Raising a lower bound with T1 and T2 operators, a few at a time: 4 electrons in 4 orbitals of disilene with its Si2–H5 and Si2–H6 bonds stretched to 2.25 Å

Disilene (H₄Si₂, SMILES [SiH2]=[SiH2], with its heavy atoms numbered from the left), with its Si2–H5 and Si2–H6 bonds stretched from 1.47 to 2.25 Å. Bond lengths in Å: Si1–Si2 2.20. We keep 4 electrons in 4 atom-centred combinations of RHF/cc-pVDZ orbitals, and freeze the other 28. They are 1 = sp(Si2→H6), 2 = s(H6), 3 = sp(Si1), 4 = sp(Si2).

Let a_p and b_p remove an up and a down electron from orbital p, and E_pq = a_p†a_q + b_p†b_q. Then H = Σ h_pq E_pq + ½ Σ (pq|rs) (E_pq E_rs − δ_qr E_ps) is defined by these rounded integrals, with h_pq = h_qp and (pq|rs) = (qp|rs) = (rs|pq). Any others are set to zero. That can drop small repulsion integrals, apart from their mean field, which we add to h. With that and the rounding, this H is only a model of the active space. Energies are in millihartree.
h11 = −1111, h22 = −1105, h33 = −921, h44 = −1094, h12 = −121, h13 = 20, h14 = −62, h23 = 16, h24 = −19, h34 = 95
(11|11) = 411, (11|22) = 281, (11|33) = 209, (11|44) = 339, (22|22) = 638, (22|33) = 147, (22|44) = 211, (33|33) = 393, (33|44) = 215, (44|44) = 392
(12|12) = 7, (13|13) = 7, (14|14) = 29, (24|24) = 2, (34|34) = 5
(11|13) = −12, (11|14) = 15, (11|23) = −4, (11|24) = −2, (22|12) = −7, (22|13) = −11, (22|14) = 20, (22|23) = −7, (22|24) = −14, (33|13) = −5, (33|14) = −6, (33|24) = 8, (33|34) = −7, (44|12) = −9, (44|13) = 2, (44|14) = 7, (44|23) = −3, (44|34) = −3
(12|13) = −2, (12|14) = 2, (13|14) = −3, (14|24) = −3, (14|34) = 2

E₀ is the lowest energy of this finite-basis H for 4 electrons with total spin 0. ⟨H⟩ is linear in the moments γ_pq = ⟨E_pq⟩ and Γ(pq|rs) = ⟨E_pq E_rs⟩ − δ_qr γ_ps, the spin-free one- and two-electron reduced density matrices (RDMs). As H is real, we can take the state to be real, with γ_pq = γ_qp and Γ(pq|rs) = Γ(rs|pq) = Γ(qp|sr). Minimizing ⟨H⟩ over all values of the moments that meet a chosen set of necessary conditions is a semidefinite program, and gives a lower bound (the variational 2-RDM method, or bootstrap).

Our operators are the excitations E_pq, the triplet excitations M_pq = √6 b_p†a_q, the singlet pairs S_pq = b_q a_p + b_p a_q, the triplet pairs T_pq = √6 a_q a_p, the hole pairs S† and T†, and c_p = √2 a_p and c†. The square roots only clear fractions. Averaging a state over all directions of its spin leaves γ and Γ unchanged, so we always do so, for trial states too. Then γ and Γ determine the averages of our operators' products, through ⟨a_p†a_q⟩ = γ_pq/2, ⟨a_p†b_r†b_s a_q⟩ = [2Γ(pq|rs) + Γ(ps|rq)]/6 and ⟨a_p†a_r†a_s a_q⟩ = [Γ(pq|rs) − Γ(ps|rq)]/6, and the same with a and b exchanged.

The N-representability conditions that we impose are:
- Sum rules, two for the number of electrons and one for the total spin: Σ γ_pp = 4, Σ_r Γ(pq|rr) = 3γ_pq and Σ_r Γ(pr|rq) = 0.
- The square O†O has ⟨O†O⟩ ≥ 0 for every real combination O of the operators in a chosen basis, so that their moment matrix ⟨A†B⟩ is positive semidefinite. It has a block for each type of operator, and the constant 1 counts as type E. Complete blocks give the P (S, T), Q (S†, T†) and G (E, M) conditions.

For a cubic operator O, the three-body terms cancel in the anticommutator {O†, O} = O†O + OO†, which we take as its square. So ⟨{O†, O}⟩ ≥ 0 is one more condition on the same moments (Erdahl). Cubic operators in the basis get blocks of their own, with entries ⟨{A†, B}⟩. The blocks Ec and Ma hold the products E_pq c_r (spin 1/2) and M_pq a_r (spin 3/2), and if complete they give the T2 condition. Sc and Ta hold S_pq c_r (spin 1/2) and T_pq a_r (spin 3/2), and give T1. Not all are independent, as S_pq c_r + S_qr c_p + S_rp c_q = 0.

This H is small enough to diagonalize, so we do that first. To make a trial state, we take the main kets of the exact lowest state, and optimize and round their amplitudes. This trial state, which we don't normalize, gives an upper bound. In its kets, pq creates the singlet pair a_p†b_q† + a_q†b_p†, and pp creates a_p†b_p†.
ψ = 200|12 34⟩ + 147|22 34⟩ − 124|12 44⟩ − 122|12 33⟩ + 108|11 34⟩ − 102|22 44⟩ − 82|22 33⟩ − 72|11 33⟩ − 65|11 44⟩ − 53|23 44⟩ − 32|24 33⟩ − 25|13 44⟩ − 14|14 33⟩ − 7|13 22⟩ + 7|14 22⟩ + 7|14 23⟩ + 6|11 22⟩
Its energy is U ≈ −3129.829, and its correlation energy, counted from the determinant of its most occupied natural orbitals, is 47. The orbitals hold 0.89, 1.08, 1.00 and 1.03 electrons. By the gap we mean U minus the lower bound, and by a gain or loss a rise or fall of the lower bound. We also use E₀ to judge our progress and decide when to stop.

We start with every linear and quadratic operator in the basis. The bound is then −3130.728.

At each step we look for single operators or small groups that would rule out the current minimizer, and shortlist them, mainly by cheap estimates that use ψ. We try each candidate by solving again, and keep the one that raises the bound most per operator. Those that we show or work through are picked afterwards: the winner, and a sample that favours large gains and violations. Choices are made before rounding, and ties or very near ties are broken arbitrarily. Gains, losses and computed bounds follow from the rounded gaps, so a very small gain or loss shows as zero. Moments, matrix entries, weights and other diagnostics are each rounded from unrounded values, so they can disagree in the last digits, or show as zero when small. Numbers are computed in floating point unless they are called proved. Proved bounds are rounded outwards, and the windows between them come from the printed numbers, as do percentages. By the minimizer we mean the optimal moments, taken near their analytic centre if they aren't unique.

The dual solution is a certificate: it writes ⟨H⟩ as the bound plus nonnegative terms, such as weighted squares. A term's slack is its value in ψ, so the slacks add up to the gap and show where the bound, or ψ, falls short. In a tight certificate, an operator's square can therefore have a large weight only if the operator nearly annihilates ψ. A certificate's split into squares isn't unique, so squares that we quote in different places can come from different splits. If a square averages to −v at the minimizer, forcing it up to zero should raise the bound by about kv²/2, where k is its stiffness. A new operator often gains more than that, since it allows other squares too. One extra solve gives the stiffness of every square: 1/k = gᵀ(∇²Φ)⁻¹g, where g is the gradient of that average with respect to the independent moments, and Φ = −μ Σ log det is the interior-point solver's barrier, summed over the blocks and scalar inequalities, at the central path's point with μ = gap/200.

Step 1. The gap is 0.899. We try 16 candidates, and show 8.
Slack in each block or other part of the certificate, leaving out any that rounds to zero: E 0.44, M 0.28, S 0.07, S† 0.11.
The off-diagonal moments that lower the minimizer's energy most, relative to ψ, are Γ(14|41) = −0.494 (−0.468 in ψ; coefficient 29 in ⟨H⟩, counting every term with this moment), Γ(14|14) = −0.016 (−0.004 in ψ; coefficient 29 in ⟨H⟩), Γ(14|22) = 0.057 (0.065 in ψ; coefficient 40 in ⟨H⟩) and Γ(12|44) = 0.919 (0.911 in ψ; coefficient −18 in ⟨H⟩).
add | lowest eigenvector of the enlarged matrix | eigenvalue −v | eigenvector's square in ψ | k | kv²/2 | gain
M11a3, M12a4, M31a3, M41a2, M43a4 | 0.8 M43a4 − 0.5 M41a2 + 0.2 M11a3 + 0.2 M12a4 + … | −0.010 | 0.0086 | 2800 | 0.14 | 0.188
M11a3, M32a4, M41a2, M43a4 | 0.8 M43a4 − 0.6 M41a2 − 0.2 M32a4 + 0.07 M11a3 | −0.0076 | 0.0071 | 3200 | 0.092 | 0.100
M21a2, M21a4, M23a4, M31a3 | 0.8 M23a4 − 0.6 M21a2 − 0.2 M21a4 + 0.07 M31a3 | −0.0066 | 0.0076 | 4000 | 0.087 | 0.108
M21a2, M21a4, M23a4, M31a3, M32a4 | 0.8 M23a4 − 0.5 M21a2 + 0.2 M32a4 + 0.2 M31a3 + … | −0.013 | 0.0092 | 2500 | 0.21 | 0.228
S11c3, S11c4, S22c1, S23c4, S33c1 | 0.9 S22c1 + 0.4 S23c4 − 0.2 S33c1 + 0.1 S11c3 + … | −0.017 | 0.0080 | 1600 | 0.23 | 0.218
S11c3, S22c1, S23c4, S33c1 | 0.8 S22c1 + 0.4 S23c4 − 0.3 S33c1 + 0.1 S11c3 | −0.013 | 0.015 | 1400 | 0.12 | 0.103
S11c4, S22c1, S24c3 | S22c1 + 0.1 S11c4 + 0.08 S24c3 | −0.0037 | 0.0058 | 3300 | 0.023 | 0.027
S13c2, S22c4, S23c1, S33c4, S44c2 | 0.8 S33c4 + 0.5 S23c1 − 0.2 S22c4 − 0.2 S13c2 + … | −0.017 | 0.0093 | 1400 | 0.20 | 0.209
We keep M21a2, M21a4, M23a4, M31a3 and M32a4.

Step 2. The gap is 0.671. We try 24 candidates, and show 8.
Slack by part: E 0.32, M 0.10, S 0.04, S† 0.05, T† 0.01, Ma 0.15.
(a) The minimizer has Γ(12|44) = 0.919 (0.911 in ψ; coefficient −18 in ⟨H⟩) and Γ(22|44) = 1.131 (1.126 in ψ). For A = M23a4, B = M13a4, C = M32a4 and D = M31a3,
⟨{A†, A}⟩ = 3γ22 − 2Γ(22|33) − 2Γ(22|44) − Γ(23|32) − Γ(24|42) + Γ(33|44) − Γ(34|43) = 0.0191
⟨{A†, B}⟩ = 3γ12 − 2Γ(12|33) − 2Γ(12|44) − Γ(13|32) − Γ(14|42) = −0.0369, ⟨{B†, B}⟩ = 3γ11 − 2Γ(11|33) − 2Γ(11|44) − Γ(13|31) − Γ(14|41) + Γ(33|44) − Γ(34|43) = 0.0780
⟨{A†, C}⟩ = −3Γ(23|23) = 0.0284, ⟨{B†, C}⟩ = −3Γ(13|23) = −0.025, ⟨{C†, C}⟩ = 3γ33 − 2Γ(22|33) + Γ(22|44) − Γ(23|32) − Γ(24|42) − 2Γ(33|44) − Γ(34|43) = 0.88
⟨{A†, D}⟩ = Γ(13|24) + 2Γ(14|23) = −0.0704, ⟨{B†, D}⟩ = 3Γ(13|14) = 0.027, ⟨{C†, D}⟩ = Γ(12|34) − Γ(14|32) = −1.245, ⟨{D†, D}⟩ = 3γ33 − Γ(11|33) − 2Γ(13|31) − 3Γ(33|33) = 2.07
So O = A + 0.5B + 0.13C + 0.1D has ⟨{O†, O}⟩ = −0.0023, against 0.0028 in ψ.
Adding M13a4 would give the enlarged matrix the lowest eigenvalue −0.0033, whose eigenvector's square has stiffness 8800, which suggests a gain of 0.048. It gains 0.077.
(b) The minimizer has Γ(12|42) = 0.0403 (0.0380 in ψ; coefficient 0 in ⟨H⟩). For A = M11a2, B = M21a2 and C = M21a4,
⟨{A†, A}⟩ = 3γ11 − 3Γ(11|11) − Γ(11|22) − 2Γ(12|21) = 0.0186
⟨{A†, B}⟩ = 3γ12 − 3Γ(11|12) − 3Γ(12|22) = 0.0369, ⟨{B†, B}⟩ = 3γ22 − Γ(11|22) − 2Γ(12|21) − 3Γ(22|22) = 0.077
⟨{A†, C}⟩ = −3Γ(12|42) = −0.1209, ⟨{B†, C}⟩ = Γ(11|24) − Γ(12|41) − 3Γ(22|24) = −0.190, ⟨{C†, C}⟩ = 3γ22 − 2Γ(11|22) + Γ(11|44) − Γ(12|21) − Γ(14|41) − 2Γ(22|44) − Γ(24|42) = 0.83
So O = A − 0.3B + 0.09C has ⟨{O†, O}⟩ = −0.0014, against 0.0026 in ψ.
Adding M11a2 would give eigenvalue −0.0036 and stiffness 4900, so we expect 0.032. It gains 0.065.
Gains from other candidates: M11a3 → 0.026; M12a3 → 0.066; M31a2 → 0.016; M33a4 → 0.017; M41a2, M42a3 and M43a4 → 0.061; M43a4 → 0.002.
We keep M13a4, which takes two electrons from sp(Si1) and sp(Si2) and puts one into sp(Si2→H6).

Step 3. The gap is 0.594. We try 24 candidates, and show 7.
Terms with most slack, taking at most one from each block: the square of E22 + 0.92 E44 + 0.87 E11 − 2.74 + … with weight 182 has 0.16; the square of M23a4 − 0.46 M21a2 + 0.24 M13a4 + 0.13 M32a4 + … with weight 36 has 0.09; the square of M44 + 0.86 M33 + 0.57 M22 + 0.45 M12 + … with weight 23 has 0.08.
Off the diagonal, the energy is lowered most by Γ(14|41) = −0.483 (−0.468 in ψ; coefficient 29 in ⟨H⟩), Γ(14|22) = 0.058 (0.065 in ψ; coefficient 40 in ⟨H⟩) and Γ(14|14) = −0.010 (−0.004 in ψ; coefficient 29 in ⟨H⟩).
The minimizer has Γ(14|23) = −0.021 (−0.013 in ψ; coefficient 0 in ⟨H⟩) and Γ(24|42) = −0.515 (−0.527 in ψ; coefficient 2 in ⟨H⟩). For A = M11a2, B = M21a2, C = M23a4 and D = M31a3,
⟨{A†, A}⟩ = 3γ11 − 3Γ(11|11) − Γ(11|22) − 2Γ(12|21) = 0.01797
⟨{A†, B}⟩ = 3γ12 − 3Γ(11|12) − 3Γ(12|22) = 0.03281, ⟨{B†, B}⟩ = 3γ22 − Γ(11|22) − 2Γ(12|21) − 3Γ(22|22) = 0.0733
⟨{A†, C}⟩ = 0, ⟨{B†, C}⟩ = Γ(13|24) − Γ(14|23) = 0.01183, ⟨{C†, C}⟩ = 3γ22 − 2Γ(22|33) − 2Γ(22|44) − Γ(23|32) − Γ(24|42) + Γ(33|44) − Γ(34|43) = 0.0193
⟨{A†, D}⟩ = −Γ(12|33) − 2Γ(13|32) = −0.0335, ⟨{B†, D}⟩ = −Γ(22|33) − 2Γ(23|32) = 0.0274, ⟨{C†, D}⟩ = Γ(13|24) + 2Γ(14|23) = −0.051, ⟨{D†, D}⟩ = 3γ33 − Γ(11|33) − 2Γ(13|31) − 3Γ(33|33) = 2.06
So O = A − 0.5B + 0.4C + 0.03D has ⟨{O†, O}⟩ = −0.00036, against 0.0024 in ψ.
Adding M11a2 would give eigenvalue −0.0018 and stiffness 8200, so we expect 0.013. It gains 0.036.
Other candidates:
add | eigenvector | −v | in ψ | k | kv²/2 | gain
M11a3, M33a4, M43a4 | 0.7 M43a4 − 0.6 M33a4 + 0.3 M23a4 + 0.3 M13a4 + … | −0.0078 | 0.0019 | 2000 | 0.061 | 0.112
M11a4 | 0.9 M21a2 − 0.2 M23a4 + 0.2 M21a4 + 0.1 M11a4 + … | −0.0027 | 0.0017 | 4100 | 0.015 | 0.017
M22a4 | 0.9 M21a2 − 0.2 M23a4 + 0.2 M21a4 − 0.1 M22a4 + … | −0.0039 | 0.0011 | 4000 | 0.030 | 0.036
M33a4 | 0.9 M23a4 − 0.4 M21a2 + 0.2 M13a4 − 0.2 M33a4 + … | −0.00092 | 0.0028 | 11000 | 0.005 | 0.013
M41a2, M42a3, M43a4 | 0.7 M43a4 − 0.5 M32a4 − 0.4 M42a3 − 0.3 M41a2 + … | −0.011 | 0.0005 | 700 | 0.042 | 0.061
M42a3 | 0.9 M23a4 − 0.3 M21a2 + 0.2 M13a4 − 0.2 M42a3 + … | −0.00030 | 0.0014 | 21000 | 0.001 | 0.003
We keep M11a3, M33a4 and M43a4.

Step 4. The gap is 0.482. We try 22 candidates, and show 9.
The minimizer has Γ(33|34) = −0.4373 (−0.4395 in ψ; coefficient −14 in ⟨H⟩) and Γ(14|44) = 0.0719 (0.0746 in ψ; coefficient 14 in ⟨H⟩). For A = M43a4, B = M33a4, C = M41a3 and D = M31a3,
⟨{A†, A}⟩ = 3γ44 − Γ(33|44) − 2Γ(34|43) − 3Γ(44|44) = 0.0252
⟨{A†, B}⟩ = 3γ34 − 3Γ(33|34) − 3Γ(34|44) = 0.0358, ⟨{B†, B}⟩ = 3γ33 − 3Γ(33|33) − Γ(33|44) − 2Γ(34|43) = 0.0690
⟨{A†, C}⟩ = Γ(13|34) − Γ(14|33) + 3Γ(14|44) = −0.1211, ⟨{B†, C}⟩ = 3Γ(14|34) = −0.1423, ⟨{C†, C}⟩ = 3γ44 + Γ(11|33) − 2Γ(11|44) − Γ(13|31) − Γ(14|41) − 2Γ(33|44) − Γ(34|43) = 0.934
⟨{A†, D}⟩ = Γ(13|44) + 2Γ(14|43) = −0.1215, ⟨{B†, D}⟩ = 2Γ(13|34) + Γ(14|33) = −0.278, ⟨{C†, D}⟩ = 3γ34 − 2Γ(11|34) − Γ(13|41) − 3Γ(33|34) = −0.147, ⟨{D†, D}⟩ = 3γ33 − Γ(11|33) − 2Γ(13|31) − 3Γ(33|33) = 2.071
So O = A + 0.6B + 0.25C + 0.16D has ⟨{O†, O}⟩ = −0.0029, against 0.0032 in ψ.
Adding M41a3 would give eigenvalue −0.0038 and stiffness 4000, so we expect 0.029. It gains 0.054.
Other candidates:
add | eigenvector | −v | in ψ | k | kv²/2 | gain
M12a3 | 0.9 M23a4 − 0.3 M21a2 − 0.2 M13a4 − 0.1 M12a3 + … | −0.00077 | 0.00084 | 13000 | 0.004 | 0.010
M21a3 | 0.8 M23a4 − 0.5 M13a4 + 0.2 M33a4 + 0.2 M21a3 + … | −0.0020 | 0.00054 | 6100 | 0.012 | 0.026
M21a3, M31a4, M41a3 | 0.5 M43a4 + 0.5 M41a3 + 0.4 M31a4 − 0.3 M23a4 + … | −0.0092 | 0.0021 | 1600 | 0.068 | 0.173
M21a3, M31a4, M41a3, M42a4 | 0.6 M41a3 + 0.4 M43a4 + 0.4 M31a4 + 0.3 M33a4 + … | −0.011 | 0.0012 | 1200 | 0.073 | 0.261
M31a4 | 0.8 M43a4 + 0.4 M33a4 − 0.3 M21a2 − 0.2 M31a4 + … | −0.0012 | 0.00037 | 2900 | 0.002 | 0.003
M31a4, M41a3, M42a4 | 0.5 M41a3 + 0.5 M43a4 + 0.5 M33a4 − 0.4 M13a4 + … | −0.0073 | 0.0016 | 1100 | 0.029 | 0.101
M41a2 | 0.8 M43a4 − 0.5 M41a2 + 0.3 M23a4 + 0.2 M13a4 + … | −0.0029 | 0.0011 | 7300 | 0.031 | 0.043
M42a3 | 0.6 M32a4 + 0.5 M42a3 − 0.5 M43a4 − 0.2 M23a4 + … | −0.0058 | 0.0015 | 1500 | 0.025 | 0.035
We keep M21a3, M31a4, M41a3 and M42a4. The new certificate has M42a4 in the square of M41a3 + 0.78 M31a4 + 0.38 M33a4 + 0.15 M42a4 + …, with weight 18.

Step 5. The gap is 0.221. We try 10 candidates, and show 7.
Slack by part: E 0.103, M 0.009, S 0.015, S† 0.028, T 0.001, T† 0.001, Ma 0.064.
add | eigenvector | −v | in ψ | k | kv²/2 | gain
M11a4 | 0.6 M21a2 + 0.4 M41a3 + 0.4 M31a4 + 0.1 M11a4 + … | −0.0022 | 0.00047 | 8100 | 0.020 | 0.025
M12a3 | 0.5 M12a3 + 0.5 M21a2 + 0.4 M21a3 + 0.4 M13a4 + … | −0.0019 | 0.00022 | 4700 | 0.008 | 0.015
M22a4 | 0.6 M21a2 + 0.5 M41a3 + 0.3 M31a4 − 0.1 M22a4 + … | −0.0024 | 0.00048 | 6900 | 0.020 | 0.025
M31a2 | 0.7 M31a2 + 0.4 M41a3 + 0.4 M31a4 + 0.3 M21a2 + … | −0.0014 | 0.00064 | 4500 | 0.004 | 0.020
M32a3 | 0.6 M43a4 + 0.4 M32a3 + 0.4 M42a4 − 0.3 M31a4 + … | −0.00032 | 0.00044 | 19000 | 0.001 | 0.010
M41a2 | 0.7 M41a2 − 0.4 M31a4 − 0.4 M41a3 + 0.3 M32a4 + … | −0.0043 | 0.00034 | 2100 | 0.019 | 0.035
M42a3 | 0.5 M33a4 + 0.5 M32a4 + 0.5 M42a3 − 0.3 M23a4 + … | −0.0043 | 0.00032 | 2100 | 0.019 | 0.034
We keep M41a2, which takes two electrons from sp(Si2→H6) and s(H6) and puts one into sp(Si2).

Step 6. The gap is 0.186. We try 8 candidates, and show 6.
Terms with most slack: the square of E22 − 0.85 E11 − 0.67 E21 + 0.52 E12 + … with weight 76 has 0.081; the square of M41a3 + 0.91 M31a4 − 0.72 M23a4 − 0.53 M43a4 + … with weight 14 has 0.037; the square of S12† + 0.98 S11† + 0.81 S14† + 0.69 S44† + … with weight 9.0 has 0.020.
add | eigenvector | −v | in ψ | k | kv²/2 | gain
M11a2 | 0.6 M11a2 − 0.5 M31a4 − 0.5 M41a3 + 0.3 M43a4 + … | −0.00043 | 0.00055 | 2700 | <0.001 | 0.004
M12a3 | 0.5 M12a3 + 0.4 M41a3 + 0.4 M21a3 + 0.4 M31a4 + … | −0.0018 | 0.00039 | 9800 | 0.016 | 0.017
M12a4 | 0.5 M23a4 − 0.4 M21a4 − 0.4 M12a4 − 0.3 M33a4 + … | −0.0015 | 0.00026 | 4300 | 0.005 | 0.009
M22a4 | 0.5 M21a2 + 0.5 M41a3 − 0.4 M23a4 − 0.1 M22a4 + … | −0.0011 | 0.00043 | 13000 | 0.008 | 0.016
M31a2 | 0.7 M31a2 + 0.5 M41a3 + 0.4 M31a4 + 0.2 M21a2 + … | −0.0018 | 0.00051 | 5400 | 0.009 | 0.019
M42a3 | 0.6 M32a4 + 0.5 M43a4 + 0.5 M42a3 + 0.2 M41a2 + … | −0.0021 | 0.00043 | 6600 | 0.015 | 0.028
We keep M42a3, which takes two electrons from s(H6) and sp(Si1) and puts one into sp(Si2). To see why M42a3 and M32a4 go together, note that M42a3|12 33⟩ = −M32a4|12 44⟩. These kets have amplitudes −122 and −124 in ψ, so they cancel in M42a3 + 0.98 M32a4. Its square averages to 0.024 in ψ, against 0.79 for M42a3 alone. The new certificate has M42a3 in the square of M32a4 + 0.73 M42a3 − 0.4 M31a4 + 0.28 M41a2 + …, with weight 17, and its cross terms with M42a3 supply −7.2 of the coefficient −22 of Γ(13|22) in ⟨H⟩.

Step 7. The gap is 0.158. We try 7 candidates, and show 6.
Slack by part: E 0.077, M 0.009, S 0.006, S† 0.017, T 0.003, T† 0.003, Ma 0.043.
add | eigenvector | −v | in ψ | k | kv²/2 | gain
M11a2 | 0.7 M11a2 + 0.4 M43a4 − 0.3 M42a3 − 0.3 M32a4 + … | −0.00044 | 0.00018 | 28000 | 0.003 | 0.008
M11a4 | 0.6 M21a2 − 0.4 M23a4 + 0.4 M33a4 + 0.1 M11a4 + … | −0.00051 | 0.00030 | 17000 | 0.002 | 0.006
M12a3 | 0.5 M12a3 + 0.5 M21a3 + 0.5 M43a4 + 0.4 M21a2 + … | −0.0010 | 0.00009 | 12000 | 0.006 | 0.010
M12a4 | 0.5 M21a4 + 0.5 M12a4 + 0.4 M33a4 + 0.4 M21a2 + … | −0.0011 | 0.00027 | 4300 | 0.003 | 0.005
M31a2 | 0.7 M31a2 − 0.3 M32a4 − 0.3 M23a4 + 0.3 M21a2 + … | −0.00043 | 0.00022 | 48000 | 0.004 | 0.008
M32a3 | 0.5 M32a3 + 0.5 M42a4 + 0.4 M43a4 − 0.3 M42a3 + … | −0.00032 | 0.00016 | 55000 | 0.003 | 0.008
We keep M12a3, which takes two electrons from s(H6) and sp(Si1) and puts one into sp(Si2→H6). Note that (M12a3)†|11 34⟩ = −(M21a3)†|22 34⟩. These kets have amplitudes 108 and 147 in ψ, so they cancel in the adjoint of M12a3 + 0.73 M21a3. Its square averages to 0.13 in ψ, against 0.85 for M12a3 alone. The new certificate has M12a3 in the square of M32a4 + 0.97 M23a4 + 0.84 M42a3 − 0.7 M12a3 − 0.55 M21a3 + …, with weight 5.4, and its cross terms with M12a3 supply −19 of the coefficient −124 of γ14 in ⟨H⟩.

Step 8. The gap is 0.148. We try 6 candidates.
add | eigenvector | −v | in ψ | k | kv²/2 | gain
M11a2 | 0.7 M11a2 − 0.4 M32a4 − 0.3 M42a3 + 0.3 M21a3 + … | −0.00050 | 0.00015 | 11000 | 0.001 | 0.006
M11a4 | 0.7 M21a3 + 0.5 M12a3 − 0.4 M21a2 − 0.1 M11a4 + … | −0.0012 | 0.00012 | 13000 | 0.009 | 0.030
M12a4 | 0.5 M21a4 + 0.5 M12a4 − 0.4 M21a3 + 0.3 M13a4 + … | −0.0014 | 0.00020 | 11000 | 0.011 | 0.031
M22a4 | 0.7 M21a3 + 0.5 M12a3 − 0.4 M21a2 + 0.1 M22a4 + … | −0.0013 | 0.00012 | 13000 | 0.011 | 0.030
M31a2 | 0.7 M31a2 − 0.3 M21a3 − 0.3 M23a4 − 0.3 M12a3 + … | −0.00034 | 0.00014 | 40000 | 0.002 | 0.008
M32a3 | 0.5 M32a3 + 0.5 M42a4 − 0.4 M32a4 − 0.3 M42a3 + … | −0.00035 | 0.00015 | 22000 | 0.001 | 0.006
We keep M12a4, which takes two electrons from s(H6) and sp(Si2) and puts one into sp(Si2→H6). Note that M21a4|11 34⟩ = −M12a4|22 34⟩. These kets have amplitudes 108 and 147 in ψ, so they cancel in M21a4 + 0.73 M12a4. Its square averages to 0.15 in ψ, against 0.85 for M21a4 alone. The new certificate has M12a4 in the square of M21a4 + 0.97 M12a4 − 0.94 M21a3 − 0.74 M12a3 + …, with weight 12.

Step 9. The gap is 0.117. We try 5 candidates.
Slack by part: E 0.022, M 0.025, S 0.015, S† 0.023, Ma 0.032.
add | eigenvector | −v | in ψ | k | kv²/2 | gain
M11a2 | 0.7 M11a2 − 0.4 M32a4 − 0.4 M42a3 + 0.2 M21a3 + … | −0.00056 | 0.00023 | 27000 | 0.004 | 0.010
M11a4 | 0.4 M21a3 − 0.4 M42a3 + 0.3 M12a4 − 0.1 M11a4 + … | −0.00072 | 0.00019 | 38000 | 0.010 | 0.014
M22a4 | 0.4 M21a3 − 0.4 M42a3 + 0.3 M12a4 + 0.2 M22a4 + … | −0.00073 | 0.00019 | 34000 | 0.009 | 0.014
M31a2 | 0.7 M31a2 − 0.5 M23a4 + 0.3 M41a2 − 0.2 M32a4 + … | −0.00027 | 0.00013 | 110000 | 0.004 | 0.010
M32a3 | 0.5 M32a3 + 0.4 M42a4 − 0.4 M32a4 − 0.4 M42a3 + … | −0.00043 | 0.00022 | 48000 | 0.004 | 0.010
We keep M11a4, which takes two electrons from sp(Si2→H6) and sp(Si2) and puts one into sp(Si2→H6). The new certificate has M11a4 in the square of M12a4 + M21a3 + 0.95 M12a3 − 0.33 M11a4 + …, with weight 9.4.

Step 10. The gap is 0.103. We try 3 candidates.
Terms with most slack: the square of M22 + 0.85 M44 + 0.82 M12 − 0.69 M21 + … with weight 13 has 0.024; the square of M42a3 + 0.93 M32a4 − 0.81 M12a4 − 0.69 M21a4 + … with weight 12 has 0.016.
add | eigenvector | −v | in ψ | k | kv²/2 | gain
M11a2 | 0.7 M11a2 − 0.4 M32a4 − 0.4 M42a3 + 0.2 M21a4 + … | −0.00015 | 0.00016 | 39000 | <0.001 | 0.002
M31a2 | 0.6 M31a2 − 0.4 M32a4 − 0.4 M42a3 + 0.3 M41a2 + … | −0.00010 | 0.00022 | 150000 | 0.001 | 0.003
M32a3 | 0.5 M42a4 + 0.5 M32a3 − 0.4 M42a3 − 0.4 M32a4 + … | −0.00011 | 0.00017 | 78000 | <0.001 | 0.002
We keep M31a2, which takes two electrons from sp(Si2→H6) and s(H6) and puts one into sp(Si1). The new certificate has M31a2 in the square of M23a4 − 0.88 M31a2 + 0.79 M32a4 − 0.41 M41a2 + …, with weight 15, and its cross terms with M31a2 supply 33 of the coefficient 190 of γ34 in ⟨H⟩.

At step 10 we also tried adding many operators at once and pruning them, but got no better small group. With 19 operators added, the bound is −3129.929 and the gap is 0.100. We stop here, after trying one more step and undoing it, because its best candidate, M11a2, would gain only 0.001. Adding many operators at once and pruning them gives no better small group.

To judge what completing one block would gain, we can add up kv²/2 over the negative eigenvectors that it would have at the last minimizer:
block | lowest eigenvalue | Σ kv²/2 | gain
Ec | −0.0037 | 0.067 | 0.086
Ma | −0.00015 | <0.001 | 0.001
Sc | −0.00017 | <0.001 | 0.001
Ta | 0 | 0 | 0.000
Completing every cubic block would leave a gap of 0.014.

The sum-of-squares certificate for the conditions that we chose, rounded to rational numbers and verified in exact arithmetic, proves E₀ ≥ −3129.929. These are some of its main squares:
weight | operator | slack
22 | M22 − 0.8 M21 + 0.75 M12 + 0.62 M33 + … | 0.027
66 | M23a4 − 0.2 M31a2 − 0.19 M13a4 + 0.14 M21a4 + … | 0.005
23 | M43a4 − 0.39 M21a2 − 0.3 M31a4 + 0.26 M33a4 + … | 0.004
17 | M42a3 + 0.95 M32a4 − 0.65 M12a4 − 0.65 M31a2 + … | 0.016
17 | M21a3 + 0.97 M12a3 − 0.29 M21a2 + 0.27 M12a4 + … | 0.003
2.2 | M12a4 + 0.81 M33a4 + 0.78 M21a4 − 0.72 M31a4 + … | 0.001
The operator M12 + 1.1 M22 puts an electron into the bonding combination of sp(Si2→H6) and s(H6), φ1 + 1.1φ2 (where φ_p is orbital p), which already holds 1.88 electrons. So its square averages to only 0.42 in ψ, against 1.2 for M12 alone.

With the trial state, we have proved −3129.929 ≤ E₀ ≤ −3129.828, a window of 0.101, or 0.21% of ψ's correlation energy. Our earlier diagonalization gave E₀ ≈ −3129.842, so the lower bound is off by 0.087 and the upper by 0.014.